Gap of a frustration-free condensate with 4 modes

N bosons with annihilators a, b, c, d have the Hamiltonian H/N, where H = B₁†B₁ + 3B₂†B₂ + 2B₃†B₃ + 3B₄†B₄ + 2B₅†B₅ and
B₁ = ab − 2ac
B₂ = ac − ad
B₃ = b² − 4d²
B₄ = bd − 2d²
B₅ = c² − d²
Bound the least nonzero level Δ as N → ∞.

All bounds are rounded outwards (lower ones down, upper ones up). The percentage width comes from the printed bounds.

H is a sum of positive terms hᵢⱼ, one for each pair of particles. On monomials in the creation operators it acts by differentiation, and is an integer matrix. It conserves n(b) + n(c) + n(d). Two particles: H = [[1,−2,0], [−2,7,−3], [0,−3,3]] on ab,ac,ad; H = [[4,0,0,−16], [0,3,0,−12], [0,0,4,−4], [−16,−6,−4,92]] on b²,bd,c²,d²; and H = 0 on any other pair. So a pair term has norm at most 95.742.

Upper bounds. A condensate φ on which every B vanishes has zero energy. Move one boson to an eigenvector of the weighted sum of ∇B∇Bᵀ/|φ|². That state is an eigenstate of H/N up to an error of order 1/√N, so each nonzero eigenvalue x is at least Δ. A search for condensates with low x gave these examples. By amplitudes a:b:c:d,
1:0:0:0 has [[0,0,0,0], [0,1,−2,0], [0,−2,7,−3], [0,0,−3,3]], x²(x − 2)(x − 9) = 0, so Δ ≤ 2.
0:2:1:1 has [[0,0,0,0], [0,35,0,−70], [0,0,8,−8], [0,−70,−8,148]]/6, x²(6x² − 191x + 280) = 0, so Δ ≤ 1.5406.
1:12:6:6 has [[0,0,0,0], [0,1261,−2,−2520], [0,−2,295,−291], [0,−2520,−291,5331]]/217, x²(47089x² − 1494479x + 2231946) = 0, so Δ ≤ 1.572.
1:2:1:1 has [[0,0,0,0], [0,36,−2,−70], [0,−2,15,−11], [0,−70,−11,151]]/7, x²(49x² − 1414x + 3216) = 0, so Δ ≤ (101 − √6985)/7 ≤ 2.490.
1:4:2:2 has [[0,0,0,0], [0,141,−2,−280], [0,−2,39,−35], [0,−280,−35,595]]/25, x²(125x² − 3875x + 6594) = 0, so Δ ≤ 1.808.

Lower bounds. H² sums products of pair terms that coincide (≥ 0), share one particle (T) or are disjoint (R ≥ 0). If T + tR ≥ κH for n particles and some fixed t, averaging over the n-subsets of N particles gives T + tR(n − 3)/(N − 3) ≥ κH(N − 2)/(n − 2). For large N the left side is at most H², so Δ ≥ κ/(n − 2). For n = 3, κ is the least generalized eigenvalue away from the zero mode. On the classes of connected states on which H acts:
a²b,a²c,a²d: H = [[2,−4,0], [−4,14,−6], [0,−6,6]], T = [[10,−32,12], [−32,124,−60], [12,−60,36]], (κ − 2)(κ − 9) = 0, κ = 2
ab²,abc,abd,ac²,acd,ad²: H = [[6,−2,0,0,0,−16], [−4,8,−3,−4,0,0], [0,−3,7,0,−2,−12], [0,−2,0,18,−3,−4], [0,0,−2,−6,10,−6], [−16,0,−6,−4,−3,98]], T = [[18,−12,0,8,48,−128], [−24,22,−15,−72,12,116], [0,−15,30,24,18,−120], [8,−36,12,210,−42,−62], [96,12,18,−84,60,−540], [−128,58,−60,−62,−270,1122]], κ = −7.905
b³,b²d,bc²,bd²,c²d,d³: H = [[12,0,0,−16,0,0], [0,10,0,−12,0,−48], [0,0,4,−4,0,0], [−48,−12,−4,98,0,−36], [0,0,0,0,4,−12], [0,−16,0,−12,−4,276]], T = [[96,0,0,−224,0,576], [0,578,0,228,128,−8688], [0,0,0,−24,0,144], [−672,228,−24,1994,96,−9468], [0,128,0,96,32,−2208], [576,−2896,48,−3156,−736,51000]], 13κ⁵ − 2664κ⁴ + 47531κ³ − 97944κ² − 167616κ + 50688 = 0, κ = −1.274
b²c,bcd,c³,cd²: H = [[4,0,0,−16], [0,3,0,−12], [0,0,12,−4], [−16,−6,−12,92]], T = [[0,0,0,0], [0,0,0,0], [0,0,96,−32], [0,0,−96,32]], κ²(κ − 8) = 0, κ = 0
That proves nothing.
For n = 4, t = 1, κ is the least generalized eigenvalue away from the zero mode. On the classes of connected states on which H acts:
a³b,a³c,a³d: H = [[3,−6,0], [−6,21,−9], [0,−9,9]], T + R = [[30,−96,36], [−96,372,−180], [36,−180,108]], (κ − 4)(κ − 18) = 0, κ = 4
a²b²,a²bc,a²bd,a²c²,a²cd,a²d²: H = [[8,−4,0,0,0,−16], [−8,16,−6,−8,0,0], [0,−6,11,0,−4,−12], [0,−4,0,32,−6,−4], [0,0,−4,−12,20,−12], [−16,0,−6,−4,−6,104]], T + R = [[60,−64,12,32,96,−256], [−128,222,−102,−320,60,232], [24,−102,118,96,−20,−216], [32,−160,48,864,−228,−88], [192,60,−20,−456,400,−1272], [−256,116,−108,−88,−636,2352]], κ = −5.885
the 10 states connected to ab³: κ = −2.395
the 9 states connected to b⁴: κ = 0.5628
b³c,b²cd,bc³,bcd²,c³d,cd³: H = [[12,0,0,−16,0,0], [0,10,0,−12,0,−48], [0,0,12,−4,0,0], [−48,−12,−12,98,0,−36], [0,0,0,0,12,−12], [0,−16,0,−12,−12,276]], T + R = [[96,0,0,−224,0,576], [0,578,0,228,384,−8688], [0,0,96,−56,0,144], [−672,228,−168,2026,288,−9468], [0,128,0,96,192,−2304], [576,−2896,144,−3156,−2304,51096]], (κ − 8)(13κ⁴ − 2768κ³ + 68011κ² − 461744κ + 728064) = 0, κ = 2.261
That proves nothing.

Lower bounds on Δ as n grows. Knabe's version uses only the n-particle gap ε and the pair term's norm, and the other columns are κ/(n − 2):
n | largest matrix | gap ε of H ≥ | Knabe (ε − 95.742)/(n − 2) | t = 0 | t = 1 | t = 100 | seconds
3 | 6 | 3.269 | none | fails (≈ −7.9) | fails (≈ −7.9) | fails (≈ −7.9) | 0.02
4 | 10 | 4.74 | none | fails (≈ −3.6) | fails (≈ −2.9) | 0.580 | 0.03
5 | 15 | 5.295 | none | fails (≈ −1.8) | fails (≈ −1.1) | 0.820 | 0.03
7 | 28 | 6.756 | none | fails (≈ −0.25) | 0.401 | 1.16 | 0.06
10 | 55 | 9.792 | none | 0.284 | 0.714 | 1.41 | 0.2
15 | 120 | 16.76 | none | 0.296 | 0.977 | 1.519 | 0.5
25 | 325 | 33.64 | none | 0.302 | 1.28 | 1.5377 | 4

So 1.5377 ≤ Δ ≤ 1.5406, a width of 0.19% of the upper bound. A worst state (uncertified) at n = 25, t = 100 has mean composition ≈0:65:19:16%, against 0:67:17:17% (100% in all before rounding) for the best condensate above.